A strict-correlation bound on the ground state of four electrons hopping on 10 sites of a triangular lattice

A finite lattice model has four spin-polarized electrons, at most one per site. Along two unit vectors at 60°, the sites are A (2,0), B (1,1), C (2,1), D (3,1), E (0,2), F (1,2), G (2,2), H (0,3), J (1,3), K (2,3):

    A
   B C D
  E F G
   H J K

The Coulomb pair energy 60/r is rounded to w = 60, 35, 30, 23, 20 at squared distances r² = 1, 3, 4, 7, 9. An attraction −w to each of A and B (−90 on the site itself) gives the rounded site energies v = A −150, B −150, C −120, D −65, E −90, F −95, G −65, H −58, J −53, K −43. With n_i counting the particles on site i, the Hamiltonian is Ĥ = T + Σ v_i n_i + W, where W is the total repulsion and T hops with amplitude −t = −20 along the bonds AB, AC, BC, BE, BF, CD, CF, CG, DG, EF, EH, FG, FH, FJ, GJ, GK, HJ, JK. E₀ is its lowest eigenvalue.

Bounds are rounded outwards (lower ones down, upper ones up). Gaps come from the printed numbers.

The pair energies are
   B  C  D  E  F  G  H  J  K
A 60 60 35 30 35 30 23 23 20
B    60 30 60 60 35 35 30 23
C       60 35 60 60 30 35 30
D          23 35 60 23 30 35
E             60 30 60 35 23
F                60 60 60 35
G                   35 60 60
H                      60 30
J                         60

Upper bounds. Without hopping, a best configuration (list of occupied sites) is ABDE, with repulsion 60 + 35 + 30 + 30 + 60 + 23 = 238 and site energy −455, so E₀ ≤ −217. A trial vector from diagonalizing 210 states gives E₀ ≤ −325.37, with ⟨n⟩ = A 0.98, B 0.66, C 0.37, D 0.33, E 0.37, F 0.20, G 0.29, H 0.31, J 0.31, K 0.19 (rounding makes them total 4.01). Gaps are relative to the 108.37 that hopping gains.

Lower bounds. For any potential u, Ĥ = (T + Σ (v_i + u_i) n_i) + (W − Σ u_i n_i). The first part describes free fermions, and is at least the sum of its lowest filled levels, which are rounded down here. The second is classical, and is at least its minimum over the 210 configurations.
1. Take u = 0. The filled levels sum to −195.24 − 145.27 − 131.32 − 110.49 = −582.32. The classical minimum is 166, at ADEK (tied with ADHK). So E₀ ≥ −416.32 (gap 84%).
2. Take u = −v, which leaves bare hopping. The filled levels sum to −80.82 − 37.59 − 34.14 − 6.63 = −159.18. The classical minimum is 238 − 455 = −217, at ABDE (tied with ABDH and ABEK). So E₀ ≥ −376.18 (gap 47%).
3. Take the mean field of the trial occupations, Σ_{j≠i} w_ij ⟨n_j⟩, rounded and shifted: u = (0, 42, 68, 14, 26, 73, 40, 15, 20, 0). The filled levels sum to −167.57 − 122.33 − 92.37 − 78.00 = −460.27. The classical minimum is 243 − 167 = 76, at CEFK. So E₀ ≥ −384.27 (gap 54%).
4. Maximize over u, which is Kohn–Sham theory with the strictly correlated functional, and round: u = (42, 71, 69, 22, 34, 67, 37, 15, 20, 0). The filled levels sum to −137.95 − 104.13 − 82.71 − 68.82 = −393.61. The classical minimum is 255 − 202 = 53, at ABDF (tied with ABDJ, ABFK, ABGH, ACEJ, ACEK, ADEF and BCHK). So E₀ ≥ −340.61 (gap 14%).

Before u is rounded, mixtures of the free ground states and of the classical minima share one density, A 0.97, B 0.62, C 0.39, D 0.28, E 0.38, F 0.21, G 0.30, H 0.33, J 0.31, K 0.21 (uncertified). The determinant of the filled levels is itself a trial state, with energy at most −323.2. The gap of 15.24 has two sources: the trial vector lies 1.86 above step 4's sum of levels and 13.38 above its classical minimum. Eight of the vector's likeliest configurations are
configuration | repulsion W | Σu | W − Σu above its minimum | probability
ABGH | 60 + 30 + 23 + 35 + 35 + 35 = 218 | 165 | 0 | 0.072
ABDJ | 60 + 35 + 23 + 30 + 30 + 30 = 208 | 155 | 0 | 0.063
ABDH | 60 + 35 + 23 + 30 + 35 + 23 = 206 | 150 | 3 | 0.060
ABCJ | 60 + 60 + 23 + 60 + 30 + 35 = 268 | 202 | 13 | 0.049
ACEJ | 60 + 30 + 23 + 35 + 35 + 35 = 218 | 165 | 0 | 0.048
ABCH | 60 + 60 + 23 + 60 + 35 + 30 = 268 | 197 | 18 | 0.046
ABEG | 60 + 30 + 30 + 60 + 35 + 30 = 245 | 184 | 8 | 0.045
ABDF | 60 + 35 + 35 + 30 + 60 + 35 = 255 | 202 | 0 | 0.040

Changing the hopping, with u optimized anew and each gap relative to that hopping's gain:
t | E₀ ≥, with u = 0 | E₀ ≥, best u | E₀ ≤ | gap
1 | −349.4 | −219.009 | −218.558 | 29%
3 | −351.8 | −228.11 | −224.86 | 41%
10 | −370.7 | −271.91 | −261.38 | 24%
20 | −416.4 | −340.61 | −325.37 | 14%
30 | −475.4 | −411.26 | −395.30 | 9.0%
100 | −996.6 | −948.25 | −931.70 | 2.3%